Three proposed lower bounds for 10 electrons (5 up, 5 down) in a 3D trap

In the 3D continuum and in oscillator units, 10 electrons (5 up, 5 down) have H = Σ (pᵢ² + rᵢ²)/2 + Σ 3/rᵢⱼ, with 45 pairs. E is the lowest energy.
Test these claims.
(a) Add a neutralizing ball of radius 3.4. The field's energy is positive, so Σ 1/rᵢⱼ ≥ 0.9·10²/3.4 − Σ rᵢⱼ²/(2·3.4³), and E ≥ 3/2 + (47/2)·√(1 − 30/3.4³) + 270/3.4.
(b) Use 1/r ≥ 3/(2·3.4) − r²/(2·3.4³) and Σ rᵢⱼ² ≤ 10Σ rᵢ², then fill the softened oscillator: E ≥ 25·√(1 − 30/3.4³) + 202.5/3.4.
(c) The ground state without repulsion, at 25, has a mean rᵢⱼ² of 47/9. By Jensen's inequality E ≥ 25 + 135/√(47/9).

Final and intermediate bounds are rounded outwards (lower ones down, upper ones up), with their coefficients rounded in the safe direction. Gaps come from the printed bounds.

1. A determinant. Fill the unit oscillator's orbitals, labelled by Cartesian quanta: (0,0,0) (1,0,0) (0,1,0) (0,0,1) (1,1,0) for spin up; (0,0,0) (1,0,0) (0,1,0) (0,0,1) (1,0,1) for spin down. The pair distribution follows from the form factors ⟨a|e^(ik·r)|b⟩, quoted without e^(−x/2), where x = k²/2. Each mode contributes the Laguerre polynomial Lₙ(y) on the diagonal, and the squared modulus (m!/n!)y^(n−m)[Lₘ^(n−m)(y)]² between m < n quanta, with y half the square of that component of k. The squared form factors between different orbitals average to x/3 for (0,0,0)(1,0,0), (0,0,0)(0,1,0), (0,0,0)(0,0,1); x²/15 for (0,0,0)(1,1,0), (1,0,0)(0,1,0), (1,0,0)(0,0,1), (0,1,0)(0,0,1), (0,0,0)(1,0,1); x/3 − 2x²/15 + x³/35 for (1,0,0)(1,1,0), (0,1,0)(1,1,0), (1,0,0)(1,0,1), (0,0,1)(1,0,1); x³/105 for (0,0,1)(1,1,0), (0,1,0)(1,0,1).
Averaged over directions, the square of the diagonal form factors' sum is 100 − 200x/3 + 208x²/15 − 32x³/35 + 8x⁴/315.
Exchange removes the sum of all squared moduli, 5 + 19x²/15 + 2x³/105 + x⁴/105 (spin up) and 5 + 19x²/15 + 2x³/105 + x⁴/105 (spin down).
Halving the rest, Σ⟨e^(ik·rᵢⱼ)⟩ = (45 − 100x/3 + 17x²/3 − 10x³/21 + x⁴/315)e^(−x). By Fourier transformation, xʲe^(−x) adds to ⟨rˢ⟩ the Gaussian's value times (−s/2)(1 − s/2)…(j − 1 − s/2).
In Σ⟨1/rᵢⱼ⟩ the powers of x count as 1, 1/2, 3/4, 15/8, … times √(2/π), which gives (45 − 50/3 + 17/4 − 25/28 + 1/48)·√(2/π) ≤ 25.302.
No particle can lose a quantum, so the centre of mass is in its ground state, and the relative motion has the oscillator energy 10 + 27/2 = 47/2, half of it kinetic.

2. The upper bound. Stretching only the relative coordinates by t gives ⟨H⟩ ≤ 3/2 + 47/(4t²) + 47t²/4 + 75.906/t. At t = 1.57, E ≤ 83.58.

3. A bound that holds. 1/r is convex in r², so 1/r ≥ 3/(2d) − r²/(2d³) for any d > 0, which leaves a solvable oscillator. The sum of rᵢⱼ² is the particle number times the sum of squared distances from the centre of mass, so only the relative modes soften, to a frequency Ω. Here Ω² = 1 − 30/d³ and the constant is 202.5/d. Filling shells, the relative modes give at least (47/2)Ω. At and near the optimized d:
d = 3.37: Ω = √(1 − 30/3.37³) ≥ 0.4649 and E ≥ 3/2 + (47/2)·0.4649 + 202.5/3.37 ≥ 72.51
d = 4.2: Ω = √(1 − 30/4.2³) ≥ 0.7714 and E ≥ 3/2 + (47/2)·0.7714 + 202.5/4.2 ≥ 67.84

4. The claims.
(a) comes to 92.34 (rounded down), and is false: the trial state lies at least 8.76 below it. The field's energy includes each electron's own, which has to be made finite by smearing and then subtracted. With balls, that takes off at least 0.9·10^(4/3)/3.4.
(b) comes to 71.72 (rounded down), and is sound. It softens the centre of mass too, which step 3 avoids.
(c) comes to 84.07 (rounded down), and is false: the trial state lies at least 0.49 below it. Jensen's inequality needs the mean rᵢⱼ² of the interacting state, which is free to expand.

Result: 72.51 ≤ E ≤ 83.58. Relative to the trial energy's rise above the free level, 83.58 − 25 = 58.58, the gaps are 18.9% (tangent) and 20.2% (claim (b)).